# Turning a rounded numerical certificate into a proof: one C–O π bond and one lone pair of 2-azetidinone with its C2–N bond stretched to 1.60 Å

2-azetidinone (C₃H₅NO, SMILES O=C1CCN1, with its heavy atoms numbered from the left), with its C2–N bond stretched from 1.35 to 1.60 Å. Bond lengths in Å: O–C2 1.18. We keep 4 electrons in 3 atom-centred combinations of RHF/6-31G orbitals, and freeze the other 34. They are 1 = p(O), 2 = p(C2), 3 = sp(N).

H = Σ h_pq E_pq + ½ Σ (pq|rs) (E_pq E_rs − δ_qr E_ps), where E_pq = a†_p↑ a_q↑ + a†_p↓ a_q↓. It is defined by these rounded integrals, in units of 10 millihartree, with h_pq = h_qp and (pq|rs) = (qp|rs) = (rs|pq). Any others are zero.
h11 = −150, h22 = −132, h33 = −161, h12 = −17, h13 = 1, h23 = −8
(11|11) = 82, (11|22) = 37, (11|33) = 20, (22|22) = 64, (22|33) = 29, (33|33) = 73
(12|12) = 1
(11|12) = −1, (11|13) = 1, (11|23) = −1, (22|12) = −1, (22|23) = −1, (33|13) = 1

Proved bounds are rounded outwards, and the gaps between them come from the printed numbers. Means, estimates and other approximate numbers below are rounded one at a time, so a list of them can miss its exact total in the last digit, and one that shows as zero may just be small.

Let E be the lowest energy of 4 electrons with total spin 0. A numerical solver can find a sum of squares that nearly equals H − L, but its output is inexact, so it proves nothing as it stands. The aim is to repair it while giving up as little of L as possible. We keep very few digits here, so that the cost of each step shows.

## A trial state

H is small enough to diagonalize numerically, so we use the ground state and its energy to choose a short trial state, allowing up to nine configurations and 30 determinants in all. For an upper bound, mix these configurations, where |↑↓2⟩ means a†_1↑ a†_2↓ a†_3↑ a†_3↓ acting on the vacuum, and so on:
φ1 = |↑↓2⟩ − |↓↑2⟩
φ2 = |202⟩
φ3 = |022⟩
φ4 = |2↑↓⟩ − |2↓↑⟩
φ5 = |↑2↓⟩ − |↓2↑⟩
φ6 = |220⟩
The determinant |↑↓2⟩ has the energy −150 − 132 − 2·161 + 73 + 37 + 2·20 + 2·29 = −396. By the Slater–Condon rules, the lower triangle of ⟨φi|H + 396|φj⟩ is
φ1: 2
φ2: −36, 9
φ3: −36, 1, 63
φ4: −6, −20, 0, 54
φ5: 20, 0, 4, 38, 72
φ6: 0, 0, 0, −22, 4, 124
Take ψ = 45 φ1 + 50 φ2 + 18 φ3 + 16 φ4 − 12 φ5 + 3 φ6. Then ⟨ψ|H + 396|ψ⟩ = −227210 and ⟨ψ|ψ⟩ = 7683, so E ≤ −396 − 227210/7683 ≤ −425.57.

## The solver's answer

Let e_pqrs = E_pq E_rs − δ_qr E_ps, n_p = E_pp and T_pq = E_pq + E_qp, with numbers in place of subscripts, as in e1123, let N count the electrons, and let S² be the square of their total spin. P_pp = a_p↓ a_p↑ and P_pq = a_q↓ a_p↑ + a_p↓ a_q↑ remove singlet pairs. R_pq = (√2 a_q↑ a_p↑, a_q↓ a_p↑ + a_q↑ a_p↓, √2 a_q↓ a_p↓) removes a triplet pair. S_pq = ½ a_p† σ a_q, with σ the Pauli matrices, is a spin vector. Products of vectors are summed over their components. We give the solver a small penalty, refined over three runs, that favours using fewer operators. Here we let the solver use only one-electron operators and the adjoints of the P and R. The solver says that H − L ≈ Σ G_XY X†Y + Z, with L = −425.58, where
Z = (N − 4)(−88 + 37.8 n1 + 29.3 n2 + 2 n3 − 0.4 T12 + 2.5 T13 − 1.7 T23) + 2.4 S²
vanishes on the states in question. G should be positive semidefinite, which would make the first part a sum of squares. It has these blocks, shown by their lower triangles.

Block 1:
P11†: 0.8
P22†: 0.1, 0
P33†: 7.7, 0.8, 72.5
P12†: 0.3, 0, 2.6, 0.1
P13†: −0.2, 0, −2.3, −0.1, 0.1
P23†: 0.2, 0, 2.2, 0.1, −0.1, 0.1

Block 2:
n1: 6.5
E12: −7.1, 7.9
E13: 2.2, −2.3, 0.8
E21: 2.5, −2.9, 0.6, 1.7
n2: −6.7, 7.4, −2.2, −2.7, 7
E23: 1.7, −1.8, 0.6, 0.5, −1.7, 0.5
E31: −0.2, −0.6, −0.8, 2.9, −0.5, −0.6, 11.3
E32: −1, 0.9, −0.4, −0.6, 1.3, −0.3, −0.8, 1.9
n3: 0.2, −0.3, 0, 0.3, −0.4, 0, 1, −0.4, 0.2

Block 3:
S11: 2.6
S12: −7.4, 29.9
S13: 2.2, −8, 2.5
S21: 2.4, −4.5, 2, 3.4
S22: −2.1, 7.7, −1.5, −0.7, 3.4
S23: 1, −2.8, 0.9, 1, −0.6, 0.4
S31: 2.2, −1.6, 4, 7.3, 5.5, 1.5, 35.5
S32: 0.3, −3.2, 0.7, −0.4, −0.8, 0.1, −1.6, 0.7
S33: 0.3, −0.5, 0.2, 0.3, −0.2, 0.1, 0.2, 0, 0

## What is wrong with it

First, the identity isn't exact. To find the error ε = H − L − Z − Σ G X†Y, put everything in normal order, using
P_pr†P_qs = e_pqrs + e_psrq, halved for each P with two equal indices
E_qp†E_rs = e_pqrs + δ_qr E_ps
S_qp†S_rs = ¾ δ_qr E_ps − ¼ e_pqrs − ½ e_psrq
The adjoints of P and R give the same two-electron terms, along with one-electron terms and constants from their commutators. An operator and its adjoint have the same mean in a real state, so we count them together. For example, here are a few coefficients in H, less those in Z and in each block that has them:
e1111: 41 − 36 − 0.4 − 6.5 + 1.95 = 0.05
e1123: −2 + 3.4 + 0.2 − 1.4 − 0.05 = 0.15
e1221: 1 + 2.4 − 0.1 − 9.6 + 6.225 = −0.075
e2333: 3.4 − 4.4 + 0.8 + 0.15 = −0.05
e3333: 36.5 − 0.2 − 36.25 − 0.2 = −0.15
Altogether,
ε = −0.32 − 0.025 E11 − 0.25 E12 − 0.3 E13 − 0.3 E23 + 0.225 E33 + 0.05 e1111 − 0.1 e1112 + 0.15 e1123 + 0.05 e1133 − 0.05 e1212 + 0.2 e1213 − 0.075 e1221 − 0.1 e1222 − 0.1 e1223 − 0.05 e1231 + 0.2 e1233 − 0.1 e1313 + 0.1 e1323 + 0.05 e1332 + 0.2 e1333 + 0.05 e2222 + 0.1 e2223 + 0.05 e2233 − 0.05 e2323 − 0.025 e2332 − 0.05 e2333 − 0.15 e3333

Second, an optimal G has eigenvalues at zero, and rounding pushes some of them below it. The blocks' lowest eigenvalues, rounded down and checked exactly, are −0.065, −0.077 and −0.074.

## The crudest repair

The mean of each E is at most 2 in size, and that of each e at most 4. Adding up the sizes of the coefficients gives ε ≥ −0.32 − 2·1.1 − 4·2.05 = −10.72. A block whose lowest eigenvalue is −η is at least −η Σ X†X, and each X†X is at most its largest eigenvalue:
block 1: Σ X†X ≤ 1 + 1 + 1 + 2 + 2 + 2 = 9
block 2: Σ X†X ≤ 4 + 2 + 2 + 2 + 4 + 2 + 2 + 2 + 4 = 24
block 3: Σ X†X ≤ 0.75 + 1.5 + 1.5 + 1.5 + 0.75 + 1.5 + 1.5 + 1.5 + 0.75 = 11.25
So E ≥ −425.58 − 10.72 − 9·0.065 − 24·0.077 − 11.25·0.074 = −439.5655.

## Using the number of pairs

That allows every term of ε to be as bad as the limits of 2 and 4 permit, all at once, although its mean in ψ is only about −0.04. A better way is to treat ε like a Hamiltonian. For a fixed number of particles it is a constant plus a sum over pairs, with its one-particle part shared among each particle's partners. So it is at least that constant, plus the number of singlet pairs times the lowest singlet eigenvalue of that two-particle matrix, and the same for triplets. Here the electrons form 3 singlet and 3 triplet pairs, and the 2 holes 1 and 0. With the eigenvalues rounded down,
by electrons, ε ≥ −0.32 − 3·0.227 + 3·0.032 = −0.905
by holes, ε ≥ 0.58 − 0.772 = −0.192

The same method applies to the sum of the terms −η Σ X†X, whose mean in ψ is about −1.25. By electrons, it is at least −0.585 − 3·0.308 + 3·0.056 = −1.341. By holes, it is at least −0.924 − 0.352 = −1.276. So E ≥ −425.58 − 0.192 − 1.276 = −427.048.

## Letting the pair blocks absorb the errors

An error only matters in the directions where G is nearly zero. Elsewhere G can absorb it for nothing. The blocks of P and R are themselves a two-particle matrix for electrons, and those of their adjoints are one for holes. So add ε, and the terms −η Σ X†X of all the other blocks, to one of these before taking its lowest eigenvalues.
With block 1, by holes, the sum is at least −0.344 − 0.86 = −1.204.
So E ≥ −425.58 − 1.204 = −426.784.

## Raising only the cheap diagonal entries

Adding η to every diagonal entry of a block costs η times the mean of Σ X†X. It may be cheaper to raise only the entries that its negative directions need, and among those to prefer an X†X with a small mean in ψ.
In block 2 the means are about 2.14, 1.18, 0.69, 1.77, 0.92, 1.31, 0.14, 0.17 and 3.68. Adding 0.02 for n1, 0.14 for E13, 0.14 for E21, 0.1 for n2, 0.02 for E23 and 0.02 for n3 makes it positive.
In block 3 the means are about 0.42, 0.09, 0.46, 0.54, 0.45, 0.88, 0.05, 0.03 and 0.08. Adding 0.03 for S11, 0.06 for S13, 0.06 for S22, 0.05 for S23, 0.05 for S32 and 0.14 for S33 makes it positive.
With these in place of the terms in η, the sum by holes is at least 0.02 − 0.866 = −0.846. So E ≥ −425.58 − 0.846 = −426.426.

## Writing out the squares instead

Another way to make a block positive is to write it as explicit squares. Complete the square on its largest diagonal entry, round the coefficients, and repeat until only rounding errors are left. Squares are positive however they are rounded, and what is left of the block joins ε.
block 2: 11.3|E31 − 0.02 n1 − 0.05 E12 − 0.07 E13 + 0.26 E21 − 0.04 n2 − 0.05 E23 − 0.07 E32 + 0.09 n3|² + 7.87|E12 − 0.9 n1 − 0.3 E13 − 0.35 E21 + 0.94 n2 − 0.23 E23 + 0.11 E32 − 0.03 n3|² + 1.75|E32 − 0.14 n1 − 0.11 E13 − 0.05 E21 + 0.26 n2 − 0.08 E23 − 0.17 n3|²
block 3: 35.5|S31 + 0.06 S11 − 0.05 S12 + 0.11 S13 + 0.21 S21 + 0.15 S22 + 0.04 S23 − 0.05 S32 + 0.01 S33|² + 29.8|S12 − 0.24 S11 − 0.26 S13 − 0.14 S21 + 0.27 S22 − 0.09 S23 − 0.11 S32 − 0.02 S33|² + 1.25|S21 + 0.76 S11 + 0.08 S13 − 0.55 S22 + 0.26 S23 − 0.39 S32 + 0.11 S33|²
With no terms in η, the sum by holes is then at least 0.118672 − 0.728 = −0.609328. So E ≥ −425.58 − 0.609328 = −426.189328.

## What each repair costs

| repair | loss from L, in millihartree |
| --- | --- |
| adding up the sizes | 140 |
| counting pairs | 14.7 |
| absorbing the errors | 12.0 |
| raising only the cheap entries | 8.46 |
| writing out the squares | 6.09 |

## Result

So, rounding outwards, −426.19 ≤ E ≤ −425.57 is proved for this Hamiltonian. The window is 0.62 wide (about 6.2 millihartree). Diagonalizing in floating point gives E ≈ −425.58, which isn't part of the proof.